Consistent marginals for the spin-3/2 Heisenberg J₁–J₂ chain with three-site exchange

Each site n ∈ ℤ has a spin Sₙ of length 3/2 (ħ = 1), and

H = Σₙ [Sₙ·Sₙ₊₁ + 1.5 Sₙ·Sₙ₊₂ − 0.1 {Sₙ·Sₙ₊₁, Sₙ₊₁·Sₙ₊₂}],

where braces are an anticommutator. Bound the ground-state energy per site, e, by requiring a cluster's density matrix to look translation invariant.

Gaps and percentages come from the printed, rounded numbers, unless stated otherwise.

On S₁…S₄, sharing each term equally among its copies gives

K = (1/3) (S₁·S₂ + S₂·S₃ + S₃·S₄) + (3/4) (S₁·S₃ + S₂·S₄) − (1/20) ({S₁·S₂, S₂·S₃} + {S₂·S₃, S₃·S₄}),

whose translates add up to H. The lowest sectors of K begin at −5.0682 for total spin 0 (4 multiplets), −5.029 for 1 (9) and −3.830 for 2 (11). So e ≥ −5.069 (bounds are verified and rounded outwards). Averaged over translations, the true state has the same reduced density matrix (marginal) on S₁S₂S₃ and S₂S₃S₄, and minimizing ⟨K⟩ under that condition raises the bound to −4.873. To see what matters, each row below requires one more operator to have the same mean on all its copies in the cluster. Each was picked for its gain and simplicity, from up to 13 tried at that step.

operator | copies' means in the previous optimal density matrix | e ≥ | part of the full gain so far | lost if only this row is dropped (from unrounded values)
(Sₙ·Sₙ₊₁)³ | −8.97, 6.27, −8.97 | −4.944 | 64% | 19%
Sₙ·Sₙ₊₁ | −0.77, −1.14, −0.77 | −4.877 | 98% | 6%
{Sₙ₊₁·Sₙ, Sₙ·Sₙ₊₂} (anticommutator) | 1.26, 1.05 | −4.875 | 99% | 0.8%

The multipliers of these conditions add terms that cancel between translates. Rounded, they give the certificate

K′ = 0.65 S₁·S₂ − 0.19 S₂·S₃ + 0.54 S₃·S₄ + 0.75 S₁·S₃ + 0.75 S₂·S₄ − 0.05 {S₁·S₂, S₂·S₃} − 0.05 {S₂·S₃, S₃·S₄} − 0.05 (S₁·S₂)³ + 0.09 (S₂·S₃)³ − 0.04 (S₃·S₄)³ + 0.01 {S₂·S₁, S₁·S₃} − 0.01 {S₃·S₂, S₂·S₄}.

The lowest sectors of K′ begin at −4.8882 for total spin 0, −4.845 for 1 and −4.477 for 2. So e ≥ −4.889. The last row's −4.875 uses the multipliers before rounding, and the full −4.873 uses all the conditions, in separate certificates.

On S₁…S₅, equal shares give −4.679, and equal marginals on S₁…S₄ and S₂…S₅ give −4.397.

operator | copies' means in the previous optimal density matrix | e ≥ | part of the full gain so far | lost if only this row is dropped (from unrounded values)
(Sₙ·Sₙ₊₁)³ | −7.63, −2.04, −2.04, −7.63 | −4.489 | 67% | 3%
{Sₙ·Sₙ₊₁, Sₙ₊₁·Sₙ₊₂} (anticommutator) | −0.79, −2.09, −0.79 | −4.442 | 84% | 6%
Sₙ·Sₙ₊₂ | −2.40, −2.62, −2.40 | −4.423 | 91% | under 0.1%
(Sₙ·Sₙ₊₂)³ | −23.25, −24.12, −23.25 | −4.420 | 92% | 0.9%
{Sₙ₊₁·Sₙ, Sₙ·Sₙ₊₃} (anticommutator) | −5.12, −4.90 | −4.419 | 92% | 1%
{Sₙ·Sₙ₊₃, Sₙ₊₃·Sₙ₊₂} (anticommutator) | −4.83, −5.19 | −4.415 | 94% | 1%

Rounded, the multipliers of these conditions give

K″ = 0.25 S₁·S₂ + 0.25 S₂·S₃ + 0.25 S₃·S₄ + 0.25 S₄·S₅ + 0.504 S₁·S₃ + 0.492 S₂·S₄ + 0.504 S₃·S₅ − 0.011 {S₁·S₂, S₂·S₃} − 0.078 {S₂·S₃, S₃·S₄} − 0.011 {S₃·S₄, S₄·S₅} − 0.001 (S₁·S₂)³ + 0.001 (S₂·S₃)³ + 0.001 (S₃·S₄)³ − 0.001 (S₄·S₅)³ + 0.003 (S₁·S₃)³ − 0.006 (S₂·S₄)³ + 0.003 (S₃·S₅)³ − 0.022 {S₂·S₁, S₁·S₄} + 0.022 {S₃·S₂, S₂·S₅} + 0.022 {S₁·S₄, S₄·S₃} − 0.022 {S₂·S₅, S₅·S₄}.

The lowest sectors of K″ begin at −4.417 for total spin ½, −4.410 for 3/2 and −4.421 for 5/2. So e ≥ −4.421. The last row's −4.415 uses the multipliers before rounding, and the full −4.397 uses all the conditions, in separate certificates.

Matrix-product states of bond dimension χ give e ≤ −3.484 (χ = 2), −3.749 (χ = 4), −3.941 (χ = 8), −4.059 (χ = 16) and −4.103 (χ = 32). The best product state found has −3.287, so the correlation energy is about 0.816. The table's three lower bounds impose no condition, equal means for the terms of H, and equal marginals. The gap from the third to −4.103 is given relative to the correlation energy.

cluster | states | no condition | terms of H | marginals | gap | time
S₁S₂S₃ | 64 | −5.5375 | −5.5375 | −5.5375 | 176% | 0.1 s
S₁…S₄ | 256 | −5.069 | −5.002 | −4.873 | 94% | 0.2 s
S₁…S₅ | 1024 | −4.679 | −4.423 | −4.397 | 36% | 0.5 s
S₁…S₆ | 4096 | −4.610 | −4.385 | −4.360 | 31% | 4 s

Hence −4.360 ≤ e ≤ −4.103. The lower bound comes from the marginals on S₁…S₆, by a separate certificate that is not printed. On S₁…S₆, operators outside H close 9% of the gap left at −4.385.

uncertified mean | optimum on 4 spins | on 6 | trial state
Sₙ·Sₙ₊₁ | −0.124 | −0.798 | −0.827
Sₙ·Sₙ₊₂ | −3.521 | −2.437 | −2.211
{Sₙ·Sₙ₊₁, Sₙ₊₁·Sₙ₊₂} | −5.327 | −0.956 | −0.398
(Sₙ·Sₙ₊₁)³ | −0.018 | −4.605 | −4.991
{Sₙ₊₁·Sₙ, Sₙ·Sₙ₊₂} | 0.255 | 2.225 | 1.751

The optimum has entropy 0.21 bits on S₁…S₄ but 2.13 on S₁S₂S₃, a drop that no translation-invariant state can have. On S₁…S₆ the drop is 0.96 bits.

With coefficient g on O = {Sₙ·Sₙ₊₁, Sₙ₊₁·Sₙ₊₂}, equal marginals within S₁…S₅ and freshly optimized trial states with χ ≤ 16 give:

g | e ≥ | e ≤ | product state | gap | ⟨O⟩ at the optimum | in the trial state
−0.05 | −4.478 | −4.130 | −3.418 | 49% | −2.642 | −2.475
−0.1 | −4.397 | −4.059 | −3.287 | 44% | −0.555 | −0.358
−0.15 | −4.422 | −4.098 | −3.170 | 35% | 1.578 | 1.953
−0.2 | −4.569 | −4.262 | −3.068 | 26% | 4.610 | 5.510
−0.3 | −5.172 | −5.050 | −2.931 | 5.8% | 6.441 | 11.224